Handy–Bessis bounds for the potential r + 0.5r⁴ (five dimensions, ℓ = 0)

A particle in five dimensions has H = ½p² + V(r), with V = r + 0.5r⁴ and ħ = m = 1. Its angular momentum is ℓ = 0. Bound the lowest level of this sector, E₀.

Bounds, including derived ones, are rounded outwards (lower ones down, upper ones up). Widths and widening factors come from the printed numbers.

The reduced radial function u obeys −0.5u″ + Uu = Eu, with U = r⁻² + r + 0.5r⁴, and vanishes at the origin like r². The lowest state has no node, so μₜ = ∫rᵗ Gu dr, with G = r², are the moments of a positive measure. For a test function Gh, (H − E)Gh = GR with
  R = −0.5h″ − 2r⁻¹h′ + (0.5r⁴ + r − E)h.
At E = E₀, ∫GRu dr = 0. Taking h = rᵗ gives
  0.5μₜ₊₄ + μₜ₊₁ − Eμₜ − 0.5t(t + 3)μₜ₋₂ = 0
With μ₀ = 1, in terms of E, μ₁, μ₋₁, μ₂ and μ₃,
  μ₄ = 2E − 2μ₁
  μ₅ = 2Eμ₁ + 4μ₋₁ − 2μ₂
  μ₆ = 10 + 2Eμ₂ − 2μ₃
  μ₇ = −4E + 22μ₁ + 2Eμ₃

Their Hankel matrix must be positive, also when weighted by r⁻¹. For instance,
  μ₂μ₄ − μ₃² = 2Eμ₂ − 2μ₁μ₂ − μ₃² ≥ 0
  μ₃μ₅ − μ₄² = −4E² + 8Eμ₁ − 4μ₁² + 2Eμ₁μ₃ − 2μ₂μ₃ + 4μ₃μ₋₁ ≥ 0
Where that fails, some h has R > 0, which the integral above forbids at E₀. At E = 3.8,
  h = r² − 4r + 4.2
  h′ = 2r − 4
  h″ = 2
  R = 0.5r⁶ − 2r⁵ + 2.1r⁴ + r³ − 7.8r² + 19.4r − 20.96 + 8r⁻¹
R is positive for r > 0, with minimum 0.18 at r ≈ 1.90. As h > 0 too, the local energy E + R/h exceeds E, and E₀ > 3.8 (Barta).
At E = 5.3,
  h = r⁴ − 5.6r³ + 9.3r² − 1.5r − 5.25
  h′ = 4r³ − 16.8r² + 18.6r − 1.5
  h″ = 12r² − 33.6r + 18.6
  R = 0.5r⁸ − 2.8r⁷ + 4.65r⁶ + 0.25r⁵ − 13.525r⁴ + 38.98r³ − 64.79r² + 53.1r − 18.675 + 3r⁻¹
R is positive for r > 0, with minimum 0.037 at r ≈ 1.37. Here h changes sign at r ≈ 1.78. Kept only where h < 0, so that hR < 0, the test function is a trial state of energy below E, so E₀ < 5.3.
The table has the best bounds found as more moments are used, each with an exactly checked h. Diagonalization guides the search for E. The interval's width is relative to the first excitation energy in this sector, E₁ − E₀ ≈ 4.63.

moments up to | matrix size | E₀ | width | seconds
r⁴ | 3 | ≥ −0.1 | — | 0.04
r⁶ | 4 | ≥ 4.0 | — | 0.05
r⁸ | 5 | [4.1, 5.13] | 0.22 | 0.07
r¹⁰ | 6 | [4.55, 4.76] | 0.045 | 0.08
r¹² | 7 | [4.618, 4.653] | 0.0076 | 0.1
r¹⁴ | 8 | [4.6333, 4.6395] | 0.0013 | 0.1
r¹⁶ | 9 | [4.63598, 4.6371] | 2.4×10⁻⁴ | 0.2
r²⁰ | 11 | [4.636457, 4.636490] | 7.1×10⁻⁶ | 0.3
r²⁴ | 13 | [4.63646874, 4.6364699] | 2.5×10⁻⁷ | 0.3

With moments up to r¹⁰: leaving out the matrix weighted by r⁻¹ widens the interval to [1.6, 6.3], by a factor of 22. Any positive factor may multiply both the measure and the test function, which changes the recursion. With moments up to r¹⁰, and factors scaled to the diagonalized state's size:

factor | E₀ | width
exp(−r) | [4.586, 4.73] | 0.031
exp(−2r) | [4.52, 4.662] | 0.031
exp(−6r) | [4.46, 4.82] | 0.078
exp(−0.4r²) | [4.618, 4.655] | 0.0080
exp(−r²) | [4.6354, 4.646] | 0.0023
exp(−3r²) | [−67.8, 5.5] | 16

With the factor exp(−r²),
  R = −0.5h″ + (2r − 2r⁻¹)h′ + (0.5r⁴ − 2r² + r + 5 − E)h
  0.5μₜ₊₄ − 2μₜ₊₂ + μₜ₊₁ + [(2t + 5) − E]μₜ − 0.5t(t + 3)μₜ₋₂ = 0
At E = 4.55,
  h = r⁴ − 7r³ + 13r² − 7r + 20
  h′ = 4r³ − 21r² + 26r − 7
  h″ = 12r² − 42r + 26
  R = 0.5r⁸ − 3.5r⁷ + 4.5r⁶ + 11.5r⁵ − 14.55r⁴ − 18.15r³ − 3.15r² + 65.85r − 56 + 14r⁻¹
R is positive for r > 0, with minimum 0.15 at r ≈ 1.28. Also h > 0, so E₀ > 4.55.
At E = 4.67,
  h = r⁴ − 2.7r² − 0.3r − 18
  h′ = 4r³ − 5.4r − 0.3
  h″ = 12r² − 5.4
  R = 0.5r⁸ − 3.35r⁶ + 0.85r⁵ + 4.73r⁴ − 2.1r³ + 10.009r² − 18.699r + 7.56 + 0.6r⁻¹
R is positive for r > 0, with minimum 0.014 at r ≈ 0.894. Here h changes sign at r ≈ 2.43, so E₀ < 4.67.

moments up to | E₀ with this factor | width | seconds
r⁴ | ≥ 4.34 | — | 0.05
r⁶ | [4.39, 4.92] | 0.11 | 0.06
r⁸ | [4.57, 4.661] | 0.020 | 0.07
r¹⁰ | [4.6354, 4.646] | 0.0023 | 0.09
r¹² | [4.6354, 4.63669] | 2.8×10⁻⁴ | 0.1
r¹⁴ | [4.63640, 4.63655] | 3.2×10⁻⁵ | 0.1
r¹⁶ | [4.636463, 4.636482] | 4.1×10⁻⁶ | 0.2
r²⁰ | [4.63646897, 4.63646925] | 6.0×10⁻⁸ | 0.3

Let E* be the lowest level for ℓ = 1. With test functions r³ exp(−r²) h,
  R = −0.5h″ + (2r − 3r⁻¹)h′ + (0.5r⁴ − 2r² + r + 7 − E)h
  0.5μₜ₊₄ − 2μₜ₊₂ + μₜ₊₁ + [(2t + 7) − E]μₜ − 0.5t(t + 5)μₜ₋₂ = 0
  μ₄ = −14 + 2E − 2μ₁ + 4μ₂
  μ₅ = −18μ₁ + 2Eμ₁ + 6μ₋₁ − 2μ₂ + 4μ₃
  μ₆ = −42 + 8E − 8μ₁ − 6μ₂ + 2Eμ₂ − 2μ₃
At E = 6.6,
  h = r⁴ − 6r³ + 11r² − 8r + 9
  h′ = 4r³ − 18r² + 22r − 8
  h″ = 12r² − 36r + 22
  R = 0.5r⁸ − 3r⁷ + 3.5r⁶ + 9r⁵ − 15.1r⁴ − 11.4r³ + 4.4r² + 61.8r − 73.4 + 24r⁻¹
R is positive for r > 0, with minimum 0.049 at r ≈ 1.50. Also h > 0, so E* > 6.6.
At E = 6.9,
  h = r² − 2r − 1.7
  h′ = 2r − 2
  h″ = 2
  R = 0.5r⁶ − r⁵ − 2.85r⁴ + 5r³ + 5.5r² − 5.9r − 7.17 + 6r⁻¹
R is positive for r > 0, with minimum 0.064 at r ≈ 0.955. Here h changes sign at r ≈ 2.64, so E* < 6.9.
Moments up to r²⁰ put E* in [6.66933832, 6.66933864], and E* − E₀ in [2.03286907, 2.03286967].